Classical spins with Dzyaloshinskii–Moriya and off-diagonal terms on the NbO net, with J₁, D₁ and Γ₂

The infinite NbO net consists of the integer points (x, y, z) with one or two odd coordinates, with metric R² = x² + y² + z². Each site has a classical unit vector S in three dimensions, and each pair of class 1 has the energy J₁ S·S′ + D₁ n·(S×S′) and each pair of class 2 has the energy −Γ₂ n_αn_β(S_αS′_β + S_βS′_α). For the separation (x, y, z) from S to S′, n is the shortest integer vector along it, and α, β are the axes on which n is not zero.

class | R² | example | pairs per site
1 | 1 | (1,0,0) to (1,1,0) | 2
2 | 2 | (1,0,0) to (0,1,0) | 4

Bound the ground-state energy per site, E₀, for (J₁, D₁, Γ₂) = (−2, −3, −1), (5, −1, −1), (−2, −2, −1) and (1, −2, 1).

Decimal bounds are rounded outwards (lower ones down, upper ones up). Gaps come from the printed bounds.

The Luttinger–Tisza method relaxes |S| = 1 on every site to ⟨|S|²⟩ = 1 on average. The energy is then a quadratic form in Fourier modes, so E₀ ≥ min λ(k), where λ is the lowest eigenvalue of Λ = ½ Σ M e^(ik·r), summed over the separations r from one sublattice to another, with M the matrix of a bond S·MS′. Here k·r = ux + vy + wz, and the sublattices are those of (0,0,1), (0,1,0) and (1,0,0). The nonzero upper entries are
Λ(1x,2x) = Λ(1y,2y) = Λ(1z,2z) = J₁ cos u
Λ(1x,3x) = Λ(1y,3y) = Λ(1z,3z) = J₁ cos v
Λ(1x,3z) = −D₁ i sin v + 2Γ₂ sin u sin w
Λ(1y,2z) = D₁ i sin u + 2Γ₂ sin v sin w
Λ(1z,2y) = −D₁ i sin u + 2Γ₂ sin v sin w
Λ(1z,3x) = D₁ i sin v + 2Γ₂ sin u sin w
Λ(2x,3x) = Λ(2y,3y) = Λ(2z,3z) = J₁ cos w
Λ(2x,3y) = D₁ i sin w + 2Γ₂ sin u sin v
Λ(2y,3x) = −D₁ i sin w + 2Γ₂ sin u sin v

Symmetric points of the zone, with some exact eigenvalues, are:
k₁ = (0°, 0°, 0°): −J₁ (×6), 2J₁ (×3)
k₂ = (180°, 0°, 0°): −2J₁ (×3), J₁ (×6)
k₃ = (90°, 90°, 0°): 2Γ₂ − J₁, J₁ + 2Γ₂, and seven more
k₄ = (90°, 90°, 90°): 4Γ₂, and eight more

For (−2, −3, −1), the largest singular value of M is √13 in class 1 and 1 in class 2, so term by term E₀ ≥ −2·√13 − 4·1 ≥ −11.22.
In floating point, λ = −4, −2, −4.1623, −4 at the symmetric points. The least found is −5.1569, at k = (56.3°, 0°, 0°). A grid of N steps along each reciprocal period misses at most B(2π/N)²/8, where B sums bounds on Λ's second derivatives in those phases. With B = 21/2, the grids N = 8, 64, 8192 (refined only where needed, in interval arithmetic) have the least λ = −5.1032, −5.1569, −5.15688, and so prove E₀ ≥ −5.92, −5.170, −5.1569, in 10 s. The eigenvector there would need |S|² = (1.153, 1.153, 0.694) on the sublattices.
Coplanar spins at azimuth k·r + φ on the site at r (one φ for each sublattice), with k = (56.3°, 0°, 0°), φ = (0°, 0°, 0°), all at polar angle 90° (as whenever none is given), turning right-handedly about (1,0,0) and averaged over a common phase, have energies per site, coupling by coupling, of (−3.40646, −1.66391, 0) and E ≤ −5.0703. So −5.1569 ≤ E₀ ≤ −5.0703. Relative to the size of the upper bound, the gaps were 121% (terms) and 1.7% (Luttinger–Tisza).

For (5, −1, −1), the largest singular value of M is √26 in class 1 and 1 in class 2, so term by term E₀ ≥ −2·√26 − 4·1 ≥ −14.20.
Here λ = −5, −10, −7, −4 at the symmetric points. The least found is −10.0662, at k = (168.7°, 0°, 0°). With B = 12, the grids N = 8, 64, 8192 have the least λ = −10, −10.0662, −10.06616, and so prove E₀ ≥ −10.93, −10.081, −10.0662, in 3 s.
Collinear spins with periods (2,0,0), (0,2,0), (0,0,2), pointing along [0,0,−1] at (1,0,0), (0,1,0), (0,0,1); [0,0,1] at (1,1,0), (1,0,1), (0,1,1), have energies (−10, 0, 0) and E = −10. Coplanar spins with k = (168.7°, 0°, 0°), φ = (0°, 0°, 180°), turning right-handedly about (1,0,0) and averaged over a common phase, have energies (−9.9354, −0.1306, 0) and E ≤ −10.0660. So −10.0662 ≤ E₀ ≤ −10.0660. The gaps were 41% (terms) and 0.0020% (Luttinger–Tisza, at the level of rounding).

For (−2, −2, −1), the largest singular value of M is √8 in class 1 and 1 in class 2, so term by term E₀ ≥ −2·√8 − 4·1 ≥ −9.66.
Here λ = −4, −2, −4, −4 at the symmetric points. The least found is −4.5765, at k = (45°, 0°, 0°). With B = 9, the grids N = 8, 64, 8192 each have the least λ = −4.57649, and so prove E₀ ≥ −5.28, −4.588, −4.5765, in 7 s. The eigenvector there would need |S|² = (1.0854, 1.0854, 0.8292) on the sublattices.
Coplanar spins with k = (45°, 0°, 0°), φ = (0°, 0°, 0°), turning right-handedly about (1,0,0) and averaged over a common phase, have energies (−3.60948, −0.94281, 0) and E ≤ −4.5522. So −4.5765 ≤ E₀ ≤ −4.5522. The gaps were 112% (terms) and 0.53% (Luttinger–Tisza).

For (1, −2, 1), the largest singular value of M is √5 in class 1 and 1 in class 2, so term by term E₀ ≥ −2·√5 − 4·1 ≥ −8.48.
Here λ = −1, −2, −4.2971, −5.4641 at the symmetric points. The least found is −5.4641, at k₄. With B = 15/2, the grids N = 8, 64, 8192 each have the least λ = −5.4641, and so prove E₀ ≥ −6.05, −5.4732, −5.4642, in 1 s.
Noncoplanar spins, optimized in the 9-site cell with periods (1,1,1), (2,0,−2), (0,2,−2) (directions not listed), have energies (−0.7386, −2.4782, −1.2395) and E ≤ −4.4563. So −5.4642 ≤ E₀ ≤ −4.4563. The gaps were 90% (terms) and 23% (Luttinger–Tisza).